A moment hierarchy for Fe₁₀ as a square trapezohedron

All 10 sites are Fe³⁺ (s = 5/2). H = Σ J Sᵢ·Sⱼ over 16 bonds (model values, cm⁻¹):
J = 60 on 1–2, 1–8, 2–3, 3–4, 4–5, 5–6, 6–7, 7–8
J = 50 on 1–9, 2–10, 3–9, 4–10, 5–9, 6–10, 7–9, 8–10
It has 6.0×10⁷ states and 16 site symmetries. Enclose its ground-state energy E₀.

Bounds are rounded outwards (lower ones down, upper ones up). Gaps and percentages come from the printed bounds.

Luttinger–Tisza. As a matrix, J + diag(μ) ⪰ 0 for μ = 170 on {1…8} and 200 on {9,10}. Then H + ½Σ μSᵢ² is a sum of squares, and E₀ ≥ −½Σ μ s(s+1) = −½(8×170×8.75 + 2×200×8.75) ≥ −7700.0. With s² instead, unentangled states have ⟨H⟩ ≥ −5500.0.

Or split H into solvable pieces and their symmetry images, and add up the minima. S(A) sums the spins on the sites A:
  20 S₉·S(1,3,5,7) ≥ −20×(5/2)×(10 + 1) = −550; likewise S₁₀·S(2,4,6,8)
  30 S₁·S(2,8,9) ≥ −30×(5/2)×(15/2 + 1) = −637.5 [8 images]
Pairs in several pieces get their full J: 2×30 = 60 on 1–2; 30 + 20 = 50 on 1–9 (and pairs equivalent by symmetry). So E₀ ≥ −2×550 − 8×637.5 = −6200. Luttinger–Tisza's optimum would make 20 S₉·S(1,3,5,7) ≈ −700, below its minimum.

From above, couple spins of sizes a and b to c (a ⊗ b → c), step by step. In a coupled state Sᵢ acts as gᵢS(A) (projection theorem), with g = 1 at first. Joining A to B adds the energy K times the product S(A)·S(B), where K = Σ J gᵢgⱼ over the bonds between them:
  Align S(1,3,5,7) to 10: g = 1/4.
  Align S(2,4,6,8) to 10: g = 1/4.
  S(2,4,6,8) with S₁₀, 10 ⊗ 5/2 → 15/2: product (63.75 − 110 − 8.75)/2 = −27.5, K = 4×50×(1/4) = 50, energy −1375; g scales by (110 − 27.5)/63.75 = 22/17 and −5/17.
  S(2,4,6,8,10) with S₉, 15/2 ⊗ 5/2 → 10: product (110 − 63.75 − 8.75)/2 = 18.75, K = 0, energy 0; g scales by (63.75 + 18.75)/110 = 3/4 and 1/4.
  S(1,3,5,7) with S(2,4,6,8,9,10), 10 ⊗ 10 → 0: product (0 − 110 − 110)/2 = −110, K = 8×60×(33/136)×(1/4) + 4×50×(1/4)×(1/4) = 1415/34, energy −77825/17.
So E₀ ≤ −1375 − 77825/17 < −5952.9, with S = 0.

Matrix-product states of spin 0 keeping 10, 30, 100 and 300 multiplets (3 s) certify E₀ ≤ −6055.0, −6080.4, −6080.87 and −6080.87. From below, minimize ⟨H⟩ over moments that obey ⟨O†O⟩ ≥ 0 for O in a growing span of operators, and two commutator conditions that any ground state meets. Quadratics are Sᵢ·Sⱼ, Sᵢ×Sⱼ and the symmetric traceless tensors SᵢᵃSⱼᵇ (also with i = j). Gaps are relative to the best trial energy, −6080.87:
  the identity and the 10 spins, which is Luttinger–Tisza with the best μ (7 moments, <0.1 s): E₀ ≥ −7700.0, gap 27%
  + quadratics on the 16 bonds (50 moments, <0.1 s): E₀ ≥ −6106.1, gap 0.41%
  + quadratics on 36 pairs within distance 2 (98 moments, <0.1 s): E₀ ≥ −6086.7, gap 0.096%
  + quadratics on all 45 pairs (99 moments, 0.1 s): no gain at this precision
  + ⟨[H, Sᵢ·Sⱼ×Sₖ]⟩ = 0 (99 moments, <0.1 s): E₀ ≥ −6086.4, gap 0.091%
  + ⟨[O†, [H, O]]⟩ ≥ 0 (99 moments, 0.2 s): E₀ ≥ −6084.3, gap 0.056%
  + Sᵢ(Sⱼ·Sₖ) and Sᵢ·Sⱼ×Sₖ on connected sites (535 moments, 0.7 s): E₀ ≥ −6081.02, gap 0.0025%
So −608.102 ≤ E₀/10 ≤ −608.087. Entanglement gains at least −5500 + 6080.87 = 580.87 cm⁻¹, and the enclosure's width, 0.15, is 0.026% of that.

The quadratics gain 1613.3 in reaching −6086.7. That bound falls to −6205.1 (7% of the gain lost) without Sᵢ·Sⱼ, falls to −7187.8 (68% of the gain lost) without Sᵢ×Sⱼ and barely changes without the tensors.

Uncertified mean ⟨Sᵢ·Sⱼ⟩ in the last relaxation (trial state in brackets):
  distance 1: −7.04 (−7.04) on 8 pairs like 1–2, −6.76 (−6.76) on 8 pairs like 1–9
  distance 2: 6.06 (6.06) on 8 pairs like 1–3, 5.87 (5.87) on 4 pairs like 1–5, 6.09 (6.09) on 8 pairs like 1–10
  distance 3: −5.99 (−5.99) on 8 pairs like 1–4, −6.07 (−6.07) on 9–10
The pieces' gap of 2.0% arises as the trial state's unrounded correlations give 20 S₉·S(1,3,5,7) ≈ −540.6 against −550 and 30 S₁·S(2,8,9) ≈ −625 against −637.5.

With ⟨H⟩ at most the trial energy, quadratics and commutators certify that in any ground state ⟨Sᵢ·Sⱼ⟩, averaged over the 8 pairs like 1–9, is in [−6.77, −6.74], below the unentangled limit −6.25. Likewise S(S+1) ≤ 0.3, so the total spin is 0. As no loop is frustrated, Lieb–Mattis agrees.